Temple's bound for H₆⁵⁺ as a piece of the simple cubic lattice

Nuclei 1–6, each of charge 1, are fixed at (0,0,1), (1,0,0), (1,0,1), (1,1,0), (1,1,1) and (2,1,1), in units of 2.5. An electron in ℝ³, at distances r₁, …, r₆ from them, has H = −½Δ − 1/r₁ − … − 1/r₆ in atomic units. We enclose its ground energy E from a trial function's mean ⟨H⟩ and variance σ².

Bounds are rounded outwards (lower ones down, upper ones up), and gaps come from the printed numbers. Each basis's ⟨H⟩ and Eckart's numerator are rounded up, and ρ and Eckart's denominator down.

The point group C₂ makes the sites within {1,6}, {2,4} and {3,5} equivalent. The distances, which the sums use unrounded, are
site | to 1 | to 2 | to 3 | to 4 | to 5 | to 6 | others' charge/distance, summed | ⟨H⟩ in its 1s orbital
1 | 0 | 3.54 | 2.5 | 4.33 | 3.54 | 5.59 | 1.38 | −1.86
2 | 3.54 | 0 | 2.5 | 2.5 | 3.54 | 4.33 | 1.60 | −2.08
3 | 2.5 | 2.5 | 0 | 3.54 | 2.5 | 3.54 | 1.77 | −2.24

The ground state has no node, so the group leaves it unchanged, and all trial functions below are invariant too. If ρ is at most the next level of that symmetry, then ⟨(H−E)(H−ρ)⟩ ≥ 0, so E ≥ ⟨H⟩ − σ²/(ρ − ⟨H⟩) once ⟨H⟩ < ρ. Birman–Schwinger with N Sturmian shells on each of the 6 sites and a bounded tail certifies these floors under the first three such levels:
N | lowest | second | third | time
2 | −3.61 | −3.57 | −3.55 | 20 ms
4 | −2.57 | −2.26 | −2.09 | 20 ms
6 | −2.50 | −2.12 | −1.83 | 70 ms
8 | −2.49 | −2.09 | −1.78 | 0.3 s
10 | −2.485 | −2.081 | −1.760 | 2.0 s
So take ρ = −2.09.

As a first trial function u, add up
2e^(−0.5rᵢ²) + e^(−3rᵢ²) for i = 1,6;
5e^(−0.5rᵢ²) + 3e^(−3rᵢ²) for i = 2,4;
e^(−0.1rᵢ²) + 10e^(−0.5rᵢ²) + 6e^(−3rᵢ²) for i = 3,5.
With T = −½Δ and V = T − H, normalized u has ⟨T⟩ = 0.443, ⟨V⟩ = 2.842, ‖Tu‖² = 0.779, 2⟨Tu,Vu⟩ = 3.738 and ⟨V²⟩ = 9.051. So ⟨H⟩ is in [−2.400, −2.399] and σ² = ‖Hu‖² − ⟨H⟩² ≈ 0.779 − 3.738 + 9.051 − 5.756, from unrounded integrals, is at most 0.337, which gives E ≥ −2.400 − 0.337/0.309 ≥ −3.50.

Now give each site Gaussians with exponents 0.025×2.5ʲ, j = 0–31 for s, 1–10 for p, 1–6 for d and 2–4 for f, and keep their combinations of that symmetry; the interval integrals take 8.1 s. Temple uses the Ritz vector, and Lehmann's bound is Temple's maximized over the basis, which grows in j or in angular momentum, whichever gives the smaller σ². The split is the percentage of σ² within 0.12 of a site, from 0.12 to 1.2, and beyond 1.2 (uncertified).
basis | size | ⟨H⟩ | σ² ≤ | split | Temple | Lehmann | its gap/(−E)
s, j≤3 | 12 | −2.377 | 0.401 | 32/50/18 | −3.78 | −3.68 | 53%
s, j≤6 | 21 | −2.420 | 0.281 | 64/20/16 | −3.28 | −3.17 | 30%
s, j≤10 | 33 | −2.422 | 0.121 | 35/26/39 | −2.79 | −2.75 | 13%
sp, j≤10 | 123 | −2.477 | 0.0430 | 84/4/12 | −2.59 | −2.59 | 4.6%
sp, j≤15 | 138 | −2.4776 | 0.0105 | 36/17/47 | −2.505 | −2.501 | 0.94%
spd, j≤15 | 228 | −2.48026 | 0.00394 | 95/2/3 | −2.4904 | −2.4901 | 0.40%
spd, j≤20 | 243 | −2.48026 | 0.000598 | 64/13/23 | −2.4818 | −2.4817 | 0.058%
spd, j≤25 | 258 | −2.480261 | 0.000260 | 17/30/53 | −2.48093 | −2.48084 | 0.023%
spdf, j≤25 | 321 | −2.480296 | 6.63×10⁻⁵ | 59/19/22 | −2.48047 | −2.48045 | 0.0062%
spdf, j≤31 | 339 | −2.4802962 | 3.05×10⁻⁵ | 11/41/48 | −2.480375 | −2.480359 | 0.0025%
In the last row Temple's bound is 3.05×10⁻⁵/0.390 ≈ 7.8×10⁻⁵ under ⟨H⟩, and beats the Sturmian floor −2.485.

Raising the top exponent from 23283 to 2.3×10⁶ divides σ² by 6.6 and lifts Temple's bound by 0.0086, while the unrounded ⟨H⟩ moves by 6×10⁻⁹. A missing cusp costs variance in proportion to (charge × ψ)² at the site. The best ψ has |ψ| = 0.084 at {1,6}, |ψ| = 0.20 at {2,4} and |ψ| = 0.34 at {3,5}, which, counting every site, predicts shares of 4%, 25% and 71%; within 0.12 of the sites, the row spd, j≤15 has 5%, 24% and 71% (rounded to total 100%).

Leaving out some of the 339 functions moves the two unrounded bounds as follows:
left out | ⟨H⟩ rises by | Lehmann falls by
j>10 | 5.6×10⁻⁶ | 0.085
exponents up to 0.0625 | 2.2×10⁻⁷ | 3.6×10⁻⁶
p | 0.0021 | 0.024
d | 0.0017 | 0.0074
f | 3.5×10⁻⁵ | 0.00039
those on {1,6} | 0.0022 | 0.0074
those on {2,4} | 0.012 | 0.0083
those on {3,5} | 0.035 | 0.050

The second level's floor from N = 2, −3.57, is under E itself and can't serve as ρ. With ρ = −2.26 from N = 4, Temple's last gap would be 0.00014 in place of 7.8×10⁻⁵. Lehmann's method with two levels under ρ = −1.76 gives E ≥ −2.480330. Its floor for the second level of this symmetry, with the second Ritz value, puts that level in [−2.073407, −2.073334], which is [0.40688, 0.40700] above E. By Eckart's inequality, at most (⟨H⟩ − E)/(ρ − E) ≤ 3.4×10⁻⁵/0.390 ≤ 8.8×10⁻⁵ of the last Ritz vector's squared norm lies outside the true state. Altogether −2.48033 ≤ E ≤ −2.4802962.